Anticommuting sets for an Ising model with Dzyaloshinskii–Moriya terms on an infinite stub chain

Each site has a spin ½ with Pauli matrices X, Y, Z, and a string is a product of these. H is the sum of h over all shifts of the site numbers by multiples of 3. Enclose the ground-state energy per cell, e₀, for
  (a) h = 4Z₁Z₂ + 4Z₁Z₃ + 4Z₃Z₄ + 2X₁Z₂ − 2Z₁X₂ + 2X₁Z₃ − 2Z₁X₃ + X₃Z₄ − Z₃X₄
  (b) h = −Z₁Z₂ − 2Z₁Z₃ − 3Z₃Z₄ + X₁Z₂ − Z₁X₂ + X₁Z₃ − Z₁X₃ + X₃Z₄ − Z₃X₄
  (c) h = −4Z₁Z₂ − 2Z₁Z₃ − 2Z₃Z₄ + X₁Z₂ − Z₁X₂ + 2X₁Z₃ − 2Z₁X₃ + X₃Z₄ − Z₃X₄

Bounds are rounded outwards (lower ones down, upper ones up). Percentages come from the rounded numbers as printed.

(a) Giving each term its own lowest eigenvalue, e₀ ≥ −22. After averaging the state over shifts, a string and its shifts have the same mean. These terms anticommute:
  Z₁Z₂ with X₁Z₂, Z₁X₂, X₁Z₃
  Z₁Z₃ with X₁Z₂, X₁Z₃, Z₁X₃, X₃Z₄
  Z₃Z₄ with Z₁X₃, X₃Z₄, Z₃X₄, X₄Z₅, X₄Z₆
  X₁Z₂ with Z₁X₃
  Z₁X₂ with X₁Z₃
  X₁Z₃ with X₃Z₄
  Z₁X₃ with Z₃X₄
  X₃Z₄ with X₄Z₅, X₄Z₆
  Z₃X₄ with Z₄Z₅, Z₄Z₆, Z₄X₅, Z₄X₆
A sum Σ aP of mutually anticommuting strings squares to Σ a², so it is at least −√(Σ a²). Splitting the terms into such groups,
  −2Z₁X₂ + 4Z₁Z₂ + 2X₁Z₃ ≥ −√(4 + 16 + 4) = −2√6
  −Z₃X₄ − 2Z₄X₆ + 4Z₄Z₆ ≥ −√(1 + 4 + 16) = −√21
  X₃Z₄ + 4Z₃Z₄ + 2X₄Z₅ ≥ −√(1 + 16 + 4) = −√21
and e₀ ≥ −2√6 − 2√21 ≥ −14.0642.

Putting a = ⟨P⟩ gives Σ⟨P⟩² ≤ 1 on any such set. These inequalities can be added with weights, even where the sets overlap. The weighted sets
  5 × {Z₁Z₂, Z₁X₂, X₁Z₃}
  4 × {Z₁Z₃, X₁Z₂, Z₁X₃}
  1 × {Z₁Z₃, X₁Z₃, X₃Z₄}
  3 × {Z₃Z₄, Z₁X₃, Z₃X₄}
  2 × {Z₃Z₄, X₃Z₄, X₄Z₅}
add up to 5⟨Z₁Z₂⟩² + 5⟨Z₁Z₃⟩² + 5⟨Z₃Z₄⟩² + 6⟨X₁Z₂⟩² + 5⟨Z₁X₂⟩² + 6⟨X₁Z₃⟩² + 7⟨Z₁X₃⟩² + 3⟨X₃Z₄⟩² + 3⟨Z₃X₄⟩² ≤ 15. By Cauchy–Schwarz, with each squared coupling divided by its coefficient in that sum,
  ⟨h⟩² ≤ 15·(16/5 + 16/5 + 16/5 + 4/6 + 4/5 + 4/6 + 4/7 + 1/3 + 1/3) = 1362/7,
so e₀ ≥ −13.9489.

For an upper bound, take the state (unnormalized, with Z = 1 on ↑), repeated every three sites:
  2|↓↑↑⟩ + 7|↓↑↓⟩ + |↓↓↓⟩ on sites 3, 4 and 5, with ⟨X₃⟩ = ⟨X₃Z₄⟩ = 0, ⟨Z₃⟩ = −1, ⟨X₄⟩ = 7/27, ⟨Z₄⟩ = 26/27, ⟨Z₃X₄⟩ = ⟨X₄Z₅⟩ = −7/27, ⟨Z₃Z₄⟩ = −26/27, ⟨Z₄X₅⟩ = 14/27, ⟨Z₄Z₅⟩ = −22/27
A term's mean is the product of its parts' means in the blocks. This gives ⟨h⟩ = 4·(−22/27) + 4·(26/27)·(−1) + 4·(−26/27) + 2·(−7/27) − 2·(14/27) + 2·(7/27)·(−1) + 7/27 = −115/9 ≤ −12.7777.

Hence −13.9489 ≤ e₀ ≤ −12.7777, a gap of 9.2% of the trial energy's depth below the spectrum's mean (at 0). A ring of 12 sites gives −12.913 (uncertified).

(b) Term by term, e₀ ≥ −12. Grouping the terms,
  −Z₁X₂ − Z₁Z₂ + X₁Z₃ ≥ −√(1 + 1 + 1) = −√3
  −Z₃X₄ − Z₄X₆ − 2Z₄Z₆ ≥ −√(1 + 1 + 4) = −√6
  X₃Z₄ − 3Z₃Z₄ + X₄Z₅ ≥ −√(1 + 9 + 1) = −√11
and e₀ ≥ −√3 − √6 − √11 ≥ −7.4982.

The weighted sets
  2 × {Z₁Z₂, Z₁X₂, X₁Z₃}
  2 × {Z₁Z₃, X₁Z₂, Z₁X₃}
  3 × {Z₁Z₃, X₁Z₃, X₃Z₄}
  4 × {Z₃Z₄, Z₁X₃, Z₃X₄}
  3 × {Z₃Z₄, X₃Z₄, X₄Z₅}
  1 × {Z₃X₄, Z₄Z₅, Z₄X₅}
add up to 3⟨Z₁Z₂⟩² + 5⟨Z₁Z₃⟩² + 7⟨Z₃Z₄⟩² + 5⟨X₁Z₂⟩² + 3⟨Z₁X₂⟩² + 5⟨X₁Z₃⟩² + 6⟨Z₁X₃⟩² + 6⟨X₃Z₄⟩² + 5⟨Z₃X₄⟩² ≤ 15. By Cauchy–Schwarz,
  ⟨h⟩² ≤ 15·(1/3 + 4/5 + 9/7 + 1/5 + 1/3 + 1/5 + 1/6 + 1/6 + 1/5) = 387/7,
so e₀ ≥ −7.4355.

For an upper bound, start from the uniform mixture with Z₁X₂ = Z₁Z₃ = Z₃Z₄ = 1, repeated every three sites. With c = cos θ and s = sin θ, U = exp(iθG/2) has U†PU = cP + i·sPG if P anticommutes with G. Apply U, with all its repeats, in turn for
  G = Y₂, c₁ = 21/29, s₁ = 20/29
  G = Z₃Y₄Z₅, c₂ = 40/41, s₂ = 9/41
Only products of the fixed strings have nonzero means in the starting state, so ⟨Z₁Z₂⟩ = s₁c₂ = 800/1189, ⟨Z₁Z₃⟩ = ⟨Z₃Z₄⟩ = c₂ = 40/41, ⟨X₁Z₂⟩ = −s₂ = −9/41, ⟨Z₁X₂⟩ = c₁ = 21/29, ⟨X₁Z₃⟩ = ⟨Z₃X₄⟩ = −s₁s₂ = −180/1189, ⟨Z₁X₃⟩ = ⟨X₃Z₄⟩ = 0. This gives ⟨h⟩ = −800/1189 − 2·(40/41) − 3·(40/41) − 9/41 − 21/29 − 180/1189 + 180/1189 = −7722/1189 ≤ −6.4945.

Hence −7.4355 ≤ e₀ ≤ −6.4945, a gap of 14% of the trial energy's depth below the spectrum's mean (at 0). A ring of 12 sites gives −6.510.

(c) Term by term, e₀ ≥ −16. Grouping the terms,
  −Z₁X₂ − 4Z₁Z₂ + 2X₁Z₃ ≥ −√(1 + 16 + 4) = −√21
  −Z₃X₄ − 2Z₄X₆ − 2Z₄Z₆ ≥ −√(1 + 4 + 4) = −3
  X₃Z₄ − 2Z₃Z₄ + X₄Z₅ ≥ −√(1 + 4 + 1) = −√6
and e₀ ≥ −3 − √6 − √21 ≥ −10.0321.

The weighted sets
  4 × {Z₁Z₂, Z₁X₂, X₁Z₃}
  2 × {Z₁Z₃, X₁Z₂, Z₁X₃}
  1 × {Z₁Z₃, X₁Z₃, X₃Z₄}
  2 × {Z₃Z₄, Z₁X₃, Z₃X₄}
  1 × {Z₃Z₄, X₃Z₄, X₄Z₅}
  1 × {Z₃X₄, Z₄Z₅, Z₄X₅}
add up to 5⟨Z₁Z₂⟩² + 3⟨Z₁Z₃⟩² + 3⟨Z₃Z₄⟩² + 3⟨X₁Z₂⟩² + 5⟨Z₁X₂⟩² + 5⟨X₁Z₃⟩² + 4⟨Z₁X₃⟩² + 2⟨X₃Z₄⟩² + 3⟨Z₃X₄⟩² ≤ 11. By Cauchy–Schwarz,
  ⟨h⟩² ≤ 11·(16/5 + 4/3 + 4/3 + 1/3 + 1/5 + 4/5 + 4/4 + 1/2 + 1/3) = 2981/30,
so e₀ ≥ −9.9683.

For an upper bound, take the state, repeated every three sites:
  7|↑↑↑⟩ + |↑↑↓⟩ + |↑↓↑⟩ − |↓↑↑⟩ on sites 1, 2 and 3, with ⟨X₁⟩ = ⟨X₁Z₂⟩ = ⟨X₁Z₃⟩ = −7/26, ⟨Z₁⟩ = ⟨Z₃⟩ = 25/26, ⟨X₃⟩ = ⟨Z₁X₂⟩ = ⟨Z₁X₃⟩ = 7/26, ⟨Z₁Z₂⟩ = ⟨Z₁Z₃⟩ = 12/13
This gives ⟨h⟩ = −4·(12/13) − 2·(12/13) − 2·(25/26)·(25/26) − 7/26 − 7/26 + 2·(−7/26) − 2·(7/26) + (7/26)·(25/26) − (25/26)·(−7/26) = −1434/169 ≤ −8.4852.

Hence −9.9683 ≤ e₀ ≤ −8.4852, a gap of 17% of the trial energy's depth below the spectrum's mean (at 0). A ring of 12 sites gives −8.560.